# Aronszajn's intermediate Hamiltonians, which keep a few squares of a positive perturbation: 6 electrons in 5 orbitals of 1,3,5-triazine

1,3,5-triazine (C₃H₃N₃, SMILES c1ncncn1, with its heavy atoms numbered from the left). Bond lengths in Å: C1–N2, C5–N6, C1–N6 1.32. We keep 6 electrons in 5 localized RHF/6-31G orbitals, and freeze the other 36. Filled in the mean field: 1 = σ(C1–N6), 2 = sp(N6), 3 = π(C1–N6–C5). Empty: 4 = π*(N2–C1–N6), 5 = σ*(C1–N6). The exchange integrals (pq|pq) listed below are rounded up, to keep the repulsion positive.

H = Σ h_pq E_pq + ½ Σ (pq|rs) (E_pq E_rs − δ_qr E_ps), where E_pq = a†_p↑ a_q↑ + a†_p↓ a_q↓. It is defined by these rounded integrals, in units of 10 millihartree, with h_pq = h_qp and (pq|rs) = (qp|rs) = (rs|pq). Any others are zero.
h11 = −381, h22 = −325, h33 = −285, h44 = −211, h55 = −246, h12 = −15, h15 = 42, h25 = 6, h34 = −32
(11|11) = 80, (11|22) = 52, (11|33) = 50, (11|44) = 48, (11|55) = 72, (22|22) = 75, (22|33) = 48, (22|44) = 36, (22|55) = 52, (33|33) = 46, (33|44) = 38, (33|55) = 48, (44|44) = 48, (44|55) = 49, (55|55) = 69
(12|12) = 4, (13|13) = 5, (14|14) = 3, (15|15) = 17, (23|23) = 4, (24|24) = 2, (25|25) = 4, (34|34) = 9, (35|35) = 3, (45|45) = 4
(11|15) = −5, (11|25) = −4, (11|34) = 2, (22|12) = 4, (22|15) = −13, (22|25) = 1, (22|34) = 12, (33|12) = 1, (33|15) = −7, (33|25) = −1, (33|34) = 6, (44|15) = 4, (44|25) = −2, (44|34) = −4, (55|15) = −3, (55|25) = −3, (55|34) = 2
(12|15) = −2, (12|25) = −2, (12|34) = 1, (13|23) = 2, (13|24) = 2, (13|35) = −1, (13|45) = −3, (14|23) = 1, (14|35) = −2, (14|45) = 1, (15|25) = −1, (15|34) = −9, (23|24) = 2, (23|35) = −1, (23|45) = −1, (24|45) = −1, (25|34) = 1

Proved bounds are rounded outwards, and the gaps between them come from the printed numbers. Means, estimates and other approximate numbers below are rounded one at a time, so a list of them can miss its exact total in the last digit, and one that shows as zero may just be small.

Let E be the lowest energy of 6 electrons in a singlet. The plan is to write H = B + V, where B's spectrum is known and V is positive, and then to keep just enough of V. We use the whole space to decide what to keep. But the proof needs V's action on only a few states, so it also works when there are infinitely many, provided that B has only finitely many levels, and no continuum, below E. Write n1 = E_11, T12 = E_12 + E_21 and so on.

## A trial state

H is small enough to diagonalize numerically, so we use the ground state and its energy to choose a short trial state, allowing up to nine configurations and 30 determinants in all. For an upper bound, mix these configurations, where |22↑↓0⟩ means a†_1↑ a†_1↓ a†_2↑ a†_2↓ a†_3↑ a†_4↓ acting on the vacuum, and so on:
φ1 = |22200⟩
φ2 = |↑2↑↓↓⟩ − 2|↑2↓↑↓⟩ + |↑2↓↓↑⟩ + |↓2↑↑↓⟩ − 2|↓2↑↓↑⟩ + |↓2↓↑↑⟩
φ3 = |02202⟩
φ4 = |22020⟩
φ5 = |22↑↓0⟩ − |22↓↑0⟩
φ6 = |20202⟩
φ7 = |22002⟩
φ8 = |02220⟩
φ9 = |2↑↑↓↓⟩ − |2↑↓↑↓⟩ − |2↓↑↓↑⟩ + |2↓↓↑↑⟩
The determinant |22200⟩ has the energy −2·381 − 2·325 − 2·285 + 80 + 75 + 46 + 4·52 + 4·50 + 4·48 − 2·4 − 2·5 − 2·4 = −1207. By the Slater–Condon rules, the lower triangle of ⟨φi|H + 1207|φj⟩ is
φ1: 0
φ2: −54, 2250
φ3: 17, −36, 255
φ4: 9, −36, 0, 102
φ5: 0, 66, 0, −20, 102
φ6: 4, 0, 4, 0, 0, 208
φ7: 3, 18, 5, 4, 0, 4, 181
φ8: 3, 18, 4, 5, 0, 0, 0, 192
φ9: 4, 60, 0, 6, −4, 6, 2, 0, 602
Take ψ = 500 φ1 + 11 φ2 − 31 φ3 − 41 φ4 − 15 φ5 − 9 φ6 − 7 φ7 − 7 φ8 − 4 φ9. Then ⟨ψ|H + 1207|ψ⟩ = −813866 and ⟨ψ|ψ⟩ = 254787, so E ≤ −1207 − 813866/254787 ≤ −1210.19.

## Choosing the solvable part

Taking V to be the whole repulsion would leave a lowest energy of about −2030, which is far too low. So put only the repulsion of the density's fluctuation into V. That is ½ Σ (pq|rs) δE_pq δE_rs, with each δE measured from its mean in φ1, and an exact Cholesky factorization shows that it is a sum of squares. What it leaves of H is
−1002 − 71.5 n1 − 19.5 n2 − 30.5 n3 + 49.5 n5 − 7.5 T12 − 3 T15 + T25 + 6 T34
Squaring a_p ± a_q and its adjoint bounds each ±T_pq by n_p + n_q, by 4 − n_p − n_q, and so by 2. Use the first if φ1 has fewer than two electrons in p and q, the second if it has more, and otherwise 2. Putting those squares into V too leaves
B = −1052 − 64 n1 − 12 n2 − 30.5 n3 + 49.5 n5

From here on, measure energies from −1207, so that the upper bound from ψ is −3.19. With the occupations written in a row, the lowest of B's 50 singlet levels are
−58 for 22200, −46 for 21210, −34 for 20220, −27.5 for 22110, −15.5 for 21120, 3 for 22020, 3.5 for 21201, 6 for 12210
Each square that we keep will have rank one, so adding it to B can lift only one level past a given energy. So a tight bound needs a square for each level of B below E. If no level lies between E and the energy of ψ, that is five squares.

## Keeping one square

Since V = H − B is positive, the Cauchy–Schwarz inequality gives V ≥ V|ψ⟩⟨ψ|V/⟨ψ|V|ψ⟩. More generally, for several states u,
V ≥ Σ V|u_j⟩ (S⁻¹)_jk ⟨u_k|V, with S_jk = ⟨u_j|V|u_k⟩,
because the difference is (1 − R)† V (1 − R), for R = Σ |u_j⟩ (S⁻¹)_jk ⟨u_k|V. Call B plus the right-hand side H′. It acts on each u just as H does, so it is best to start with a good trial state.
For the normalized ψ, V has a mean of about 52.6, and Vψ has a length of about 56.1, with 94% of its weight on 22200, 3.6% on 02202 and 1.8% on 12111, leaving out any smaller parts.

The lowest levels of H′ are now about −46.00, −34.04 and −27.53. In its lowest state, the part of V that has been left out has a mean of about 91.00.

## The second square

Let w be the lowest state of H′, normalized, and V′ the part of V that is left out. Adding a state χ to the u raises the energy of w by ⟨χ|V′|w⟩²/⟨χ|V′|χ⟩, but the lowest level can't rise past the present second one. For each new square, we evaluate that formula for every configuration of up to six determinants that the u don't already span. The leading candidates are those in the top three, either by that formula or by their weight in w. Here are the leading candidates out of 50 configurations, with computed values.

|22200⟩: weight 0.000 in w, raises its energy by 0.00, new lowest level −46.00
|22↑↓0⟩ − |22↓↑0⟩: weight 0.000 in w, raises its energy by 0.00, new lowest level −46.00
|2↑2↓0⟩ − |2↓2↑0⟩: weight 1.000 in w, raises its energy by 91.00, new lowest level −34.04
|2↑↓20⟩ − |2↓↑20⟩: weight 0.000 in w, raises its energy by 2.56, new lowest level −45.52
2|↑↑2↓↓⟩ − |↑↓2↑↓⟩ − |↑↓2↓↑⟩ − |↓↑2↑↓⟩ − |↓↑2↓↑⟩ + 2|↓↓2↑↑⟩: weight 0.000 in w, raises its energy by 2.59, new lowest level −44.77

Take χ1 = |2↑2↓0⟩ − |2↓2↑0⟩. For the normalized χ1, V has a mean of about 91.0, and Vχ1 has a length of about 98.4, with 86% of its weight on 21210, 5.1% on 11211, 3.3% on 21120 and 3.0% on 01212, leaving out any smaller parts.

The lowest levels of H′ are now about −34.04, −27.53 and −17.27. In its lowest state, the part of V that has been left out has a mean of about 170.45.

## The third square

|22200⟩: weight 0.003 in w, raises its energy by 0.03, new lowest level −34.03
|22↑↓0⟩ − |22↓↑0⟩: weight 0.000 in w, raises its energy by 0.13, new lowest level −34.03
|20220⟩: weight 0.997 in w, raises its energy by 170.44, new lowest level −27.53
|↑↓220⟩ − |↓↑220⟩: weight 0.000 in w, raises its energy by 3.59, new lowest level −33.02
|↑022↓⟩ − |↓022↑⟩: weight 0.000 in w, raises its energy by 9.55, new lowest level −30.72

Take χ2 = |20220⟩. For the normalized χ2, V has a mean of about 171.0, and Vχ2 has a length of about 178.8, with 91% of its weight on 20220 and 6.0% on 10221, leaving out any smaller parts.

The lowest levels of H′ are now about −27.53, −17.27 and −3.46. In its lowest state, the part of V that has been left out has a mean of about 78.40.

## The fourth square

|22200⟩: weight 0.002 in w, raises its energy by 0.78, new lowest level −27.26
|22↑↓0⟩ − |22↓↑0⟩: weight 0.998 in w, raises its energy by 78.40, new lowest level −17.27
|↑220↓⟩ − |↓220↑⟩: weight 0.000 in w, raises its energy by 2.60, new lowest level −26.30
|02202⟩: weight 0.000 in w, raises its energy by 0.00, new lowest level −27.53
|02↑↓2⟩ − |02↓↑2⟩: weight 0.000 in w, raises its energy by 2.64, new lowest level −25.85

Take χ3 = |22↑↓0⟩ − |22↓↑0⟩. For the normalized χ3, V has a mean of about 78.5, and Vχ3 has a length of about 86.0, with 83% of its weight on 22110, 3.9% on 02112, 3.5% on 12021 and 3.0% on 12201, leaving out any smaller parts.

The lowest levels of H′ are now about −17.27, −3.46 and 1.35. In its lowest state, the part of V that has been left out has a mean of about 113.00.

## The fifth square

|2↑↓20⟩ − |2↓↑20⟩: weight 0.909 in w, raises its energy by 112.74, new lowest level −3.46
|↑22↓0⟩ − |↓22↑0⟩: weight 0.002 in w, raises its energy by 0.22, new lowest level −17.22
2|↑↑2↓↓⟩ − |↑↓2↑↓⟩ − |↑↓2↓↑⟩ − |↓↑2↑↓⟩ − |↓↑2↓↑⟩ + 2|↓↓2↑↑⟩: weight 0.000 in w, raises its energy by 0.84, new lowest level −16.91
|↑↓↑2↓⟩ − |↑↓↓2↑⟩ − |↓↑↑2↓⟩ + |↓↑↓2↑⟩: weight 0.000 in w, raises its energy by 2.45, new lowest level −16.20
2|↑↑↓2↓⟩ − |↑↓↑2↓⟩ − |↑↓↓2↑⟩ − |↓↑↑2↓⟩ − |↓↑↓2↑⟩ + 2|↓↓↑2↑⟩: weight 0.000 in w, raises its energy by 5.51, new lowest level −14.95

Take χ4 = |2↑↓20⟩ − |2↓↑20⟩. For the normalized χ4, V has a mean of about 126.5, and Vχ4 has a length of about 135.3, with 87% of its weight on 21120, 7.1% on 11121, 1.8% on 21210 and 1.6% on 01122, leaving out any smaller parts.

The lowest levels of H′ are now about −3.46, 1.35 and 3.48. In its lowest state, the part of V that has been left out has a mean of about 0.39.
The lowest level is now within about 12% of the upper bound, which is our rule for stopping.

## Proving the bound

Completing squares in two different orders shows that the number of levels of H′ below L is the number of levels of B below L, less the number of negative eigenvalues of the Weinstein–Aronszajn matrix
W_jk = S_jk + ⟨u_j|V (B − L)⁻¹ V|u_k⟩.
Take L = −3.47, which has five levels of B below it. With the states as written, and not normalized, the lower triangle of W is about
ψ: −33816
χ1: 0, −214
χ2: −4823, 0, −738
χ3: 442, 0, 13.9, −271
χ4: 0, −396, 0, 0, −2376
Gaussian elimination in exact arithmetic, on the unrounded matrix, gives pivots of about −33816, −214, −50, −218 and −1644, of which five are negative. So H′ has no level below L, and E ≥ −1207 − 3.47 = −1210.47.

## Result

So −1210.47 ≤ E ≤ −1210.19 is proved for this Hamiltonian. The window is 0.28 wide (about 2.8 millihartree), against the 3.19 by which the upper bound lies below the mean-field determinant. Diagonalizing in floating point gives E ≈ −1210.34, which isn't part of the proof.

# The same method for one O–O σ bond and four lone pairs of methyl hydroperoxide

Methyl hydroperoxide (CH₄O₂, SMILES COO, with its heavy atoms numbered from the left). Bond lengths in Å: O2–O3 1.43. We keep 10 electrons in 6 delocalized RHF/cc-pVDZ orbitals, named by their main parts, and freeze the other 16. Filled in the mean field: 1 = sp(O2) + sp(O3) + σ(O2–O3), 2 = sp(O2) − sp(O3), 3 = p(O2) + p(O3), 4 = sp(O2) + sp(O3) − σ(O2–O3), 5 = p(O2) − p(O3). Empty: 6 = σ*(O2–O3). The exchange integrals (pq|pq) listed below are rounded up, to keep the repulsion positive.

H = Σ h_pq E_pq + ½ Σ (pq|rs) (E_pq E_rs − δ_qr E_ps), where E_pq = a†_p↑ a_q↑ + a†_p↓ a_q↓. It is defined by these rounded integrals, in millihartree, with h_pq = h_qp and (pq|rs) = (qp|rs) = (rs|pq). Any others are zero.
h11 = −6053, h22 = −5458, h33 = −5147, h44 = −5176, h55 = −5004, h66 = −5257, h12 = 2, h14 = 286, h16 = −20, h24 = −6, h26 = −367, h35 = 4, h46 = 11
(11|11) = 706, (11|22) = 591, (11|33) = 572, (11|44) = 564, (11|55) = 561, (11|66) = 674, (22|22) = 601, (22|33) = 524, (22|44) = 562, (22|55) = 533, (22|66) = 581, (33|33) = 557, (33|44) = 515, (33|55) = 558, (33|66) = 577, (44|44) = 575, (44|55) = 525, (44|66) = 595, (55|55) = 568, (55|66) = 578, (66|66) = 714
(12|12) = 176, (13|13) = 67, (14|14) = 68, (15|15) = 43, (16|16) = 125, (23|23) = 51, (24|24) = 171, (25|25) = 64, (26|26) = 61, (34|34) = 24, (35|35) = 228, (36|36) = 26, (45|45) = 28, (46|46) = 152, (56|56) = 29
(11|12) = 2, (11|14) = −68, (11|16) = 6, (11|24) = 4, (11|26) = 96, (11|35) = 2, (11|46) = −3, (22|12) = −4, (22|14) = 20, (22|16) = −1, (22|24) = −3, (22|26) = 29, (22|35) = −4, (22|46) = 2, (33|12) = 3, (33|14) = −30, (33|16) = 4, (33|24) = 3, (33|26) = 43, (33|35) = 4, (33|46) = −4, (44|14) = −4, (44|16) = 1, (44|26) = 2, (44|46) = −1, (55|12) = −2, (55|14) = −17, (55|16) = 1, (55|24) = −1, (55|26) = 33, (55|35) = −2, (66|12) = 4, (66|14) = −67, (66|16) = 8, (66|24) = 5, (66|26) = 63, (66|35) = 6, (66|46) = −7
(12|14) = 4, (12|16) = 106, (12|24) = 135, (12|26) = −2, (12|35) = 153, (12|46) = −108, (13|15) = 1, (13|23) = 1, (13|25) = 57, (13|34) = 7, (13|36) = 1, (13|45) = 1, (13|56) = 30, (14|24) = 2, (14|26) = −37, (14|35) = 3, (14|46) = −2, (15|23) = 43, (15|25) = −1, (15|34) = 1, (15|36) = 23, (15|45) = 16, (16|24) = 42, (16|26) = 1, (16|35) = 109, (16|46) = −85, (23|25) = −1, (23|34) = 1, (23|36) = 14, (23|45) = 28, (24|35) = 145, (24|46) = −125, (25|34) = 24, (25|56) = 15, (26|35) = −2, (26|46) = 1, (34|56) = −12, (35|46) = −149, (36|45) = −8, (36|56) = 1

Let E be the lowest energy of 10 electrons in a singlet.

## A trial state

H is small enough to diagonalize numerically, so we use the ground state and its energy to choose a short trial state, allowing up to nine configurations and 30 determinants in all. For an upper bound, mix these configurations, where |↑22↓22⟩ means a†_1↑ a†_2↑ a†_2↓ a†_3↑ a†_3↓ a†_4↓ a†_5↑ a†_5↓ a†_6↑ a†_6↓ acting on the vacuum, and so on:
φ1 = |222220⟩
φ2 = |222022⟩
φ3 = |↑22↓22⟩ − |↓22↑22⟩
φ4 = |022222⟩
φ5 = |202222⟩
φ6 = |222202⟩
The determinant |222220⟩ has the energy −2·6053 − 2·5458 − 2·5147 − 2·5176 − 2·5004 + 706 + 601 + 557 + 575 + 568 + 4·591 + 4·572 + 4·564 + 4·561 + 4·524 + 4·562 + 4·533 + 4·515 + 4·558 + 4·525 − 2·176 − 2·67 − 2·68 − 2·43 − 2·51 − 2·171 − 2·64 − 2·24 − 2·228 − 2·28 = −30489. By the Slater–Condon rules, the lower triangle of ⟨φi|H + 30489|φj⟩ is
φ1: 0
φ2: 152, 1053
φ3: 170, −86, 2980
φ4: 125, 68, 42, 1944
φ5: 61, 171, −270, 176, 1631
φ6: 29, 28, −32, 43, 64, 638
Take ψ = 200 φ1 − 27 φ2 − 12 φ3 − 11 φ4 − 5 φ5 − 7 φ6. Then ⟨ψ|H + 30489|ψ⟩ = −1661590 and ⟨ψ|ψ⟩ = 41212, so E ≤ −30489 − 1661590/41212 ≤ −30529.3.

## Choosing the solvable part

Taking V to be the whole repulsion would leave a lowest energy of about −54238, which is far too low. So put only the repulsion of the density's fluctuation into V. That is ½ Σ (pq|rs) δE_pq δE_rs, with each δE measured from its mean in φ1, and an exact Cholesky factorization shows that it is a sum of squares. What it leaves of H is
−28034 − 657.5 n1 − 398 n2 − 171.5 n3 − 203 n4 + 6 n5 + 199.5 n6 − 0.5 T12 + 87.5 T14 − 3.5 T16 − 1.5 T24 − 12 T26 + 2.5 T35 + 3 T46
Squaring a_p ± a_q and its adjoint bounds each ±T_pq by n_p + n_q, by 4 − n_p − n_q, and so by 2. Use the first if φ1 has fewer than two electrons in p and q, the second if it has more, and otherwise 2. Putting those squares into V too leaves
B = −28439 − 569.5 n1 − 396 n2 − 169 n3 − 114 n4 + 8.5 n5 + 199.5 n6

From here on, measure energies from −30489, so that the upper bound from ψ is −40.3. With the occupations written in a row, the lowest of B's 21 singlet levels are
−430 for 222220, −239 for 222211, −116.5 for 222121, −61.5 for 221221, −48 for 222202, 74.5 for 222112, 129.5 for 221212, 165.5 for 212221
Each square that we keep will have rank one, so adding it to B can lift only one level past a given energy. So a tight bound needs a square for each level of B below E. If no level lies between E and the energy of ψ, that is five squares.

## Keeping one square

For the normalized ψ, V has a mean of about 365, and Vψ has a length of about 396, with 94% of its weight on 222220, 2.3% on 022222 and 2.3% on 122122, leaving out any smaller parts.

The lowest levels of H′ are now about −239.0, −116.5 and −61.5. In its lowest state, the part of V that has been left out has a mean of about 524.0.

## The second square

Here are the leading candidates out of 21 configurations, with computed values.

|222220⟩: weight 0.000 in w, raises its energy by 0.0, new lowest level −239.0
|2222↑↓⟩ − |2222↓↑⟩: weight 1.000 in w, raises its energy by 524.0, new lowest level −116.5
|222202⟩: weight 0.000 in w, raises its energy by 0.0, new lowest level −239.0
|22↑↓22⟩ − |22↓↑22⟩: weight 0.000 in w, raises its energy by 33.4, new lowest level −226.2
|↑2↓222⟩ − |↓2↑222⟩: weight 0.000 in w, raises its energy by 22.9, new lowest level −227.0

Take χ1 = |2222↑↓⟩ − |2222↓↑⟩. For the normalized χ1, V has a mean of about 524, and Vχ1 has a length of about 563, with 87% of its weight on 222211, 7.8% on 221122 and 5.5% on 121222, leaving out any smaller parts.

The lowest levels of H′ are now about −116.5, −61.5 and −48.1. In its lowest state, the part of V that has been left out has a mean of about 745.2.

## The third square

|222220⟩: weight 0.001 in w, raises its energy by 0.2, new lowest level −116.5
|222↑2↓⟩ − |222↓2↑⟩: weight 0.999 in w, raises its energy by 745.2, new lowest level −61.5
|222022⟩: weight 0.000 in w, raises its energy by 0.1, new lowest level −116.5
|2↑2↓22⟩ − |2↓2↑22⟩: weight 0.000 in w, raises its energy by 34.3, new lowest level −104.4
|↑2222↓⟩ − |↓2222↑⟩: weight 0.000 in w, raises its energy by 15.3, new lowest level −110.9

Take χ2 = |222↑2↓⟩ − |222↓2↑⟩. For the normalized χ2, V has a mean of about 746, and Vχ2 has a length of about 776, with 92% of its weight on 222121, 5.7% on 212122 and 1.8% on 122221, leaving out any smaller parts.

The lowest levels of H′ are now about −61.5, −48.1 and −41.2. In its lowest state, the part of V that has been left out has a mean of about 518.4.

## The fourth square

|222↑↓2⟩ − |222↓↑2⟩: weight 0.000 in w, raises its energy by 34.5, new lowest level −56.5
|22↑22↓⟩ − |22↓22↑⟩: weight 1.000 in w, raises its energy by 518.4, new lowest level −48.1
|22↑↓22⟩ − |22↓↑22⟩: weight 0.000 in w, raises its energy by 0.0, new lowest level −61.5
|↑222↓2⟩ − |↓222↑2⟩: weight 0.000 in w, raises its energy by 26.5, new lowest level −50.4
|↑2↓222⟩ − |↓2↑222⟩: weight 0.000 in w, raises its energy by 0.0, new lowest level −61.5

Take χ3 = |22↑22↓⟩ − |22↓22↑⟩. For the normalized χ3, V has a mean of about 519, and Vχ3 has a length of about 561, with 86% of its weight on 221221, 8.3% on 222112 and 6.1% on 122212, leaving out any smaller parts.

The lowest levels of H′ are now about −48.1, −41.2 and 58.9. In its lowest state, the part of V that has been left out has a mean of about 680.2.

## The fifth square

|222220⟩: weight 0.014 in w, raises its energy by 34.1, new lowest level −41.4
|222202⟩: weight 0.986 in w, raises its energy by 680.2, new lowest level −41.2
|222022⟩: weight 0.000 in w, raises its energy by 1.0, new lowest level −47.9
|220222⟩: weight 0.000 in w, raises its energy by 75.3, new lowest level −41.4

Take χ4 = |222202⟩. For the normalized χ4, V has a mean of about 686, and Vχ4 has a length of about 729, with 89% of its weight on 222202 and 9.8% on 220222, leaving out any smaller parts.

The lowest levels of H′ are now about −41.2, 58.9 and 126.5. In its lowest state, the part of V that has been left out has a mean of about 2.3.
The lowest level is now within about 12% of the upper bound, which is our rule for stopping.

## Proving the bound

Take L = −41.3, which has five levels of B below it. With the states as written, and not normalized, the lower triangle of W is about
ψ: −7393
χ1: 0, −1517
χ2: −4623, 0, −13094
χ3: 0, 302, 0, −25066
χ4: 13820, 0, −4.40, 0, −69390
Gaussian elimination in exact arithmetic, on the unrounded matrix, gives pivots of about −7393, −1517, −10203, −25006 and −36229, of which five are negative. So H′ has no level below L, and E ≥ −30489 − 41.3 = −30530.3.

## Result

So −30530.3 ≤ E ≤ −30529.3 is proved for this Hamiltonian. The window is 1.0 millihartree wide, against the 40.3 by which the upper bound lies below the mean-field determinant. Diagonalizing in floating point gives E ≈ −30529.6, which isn't part of the proof.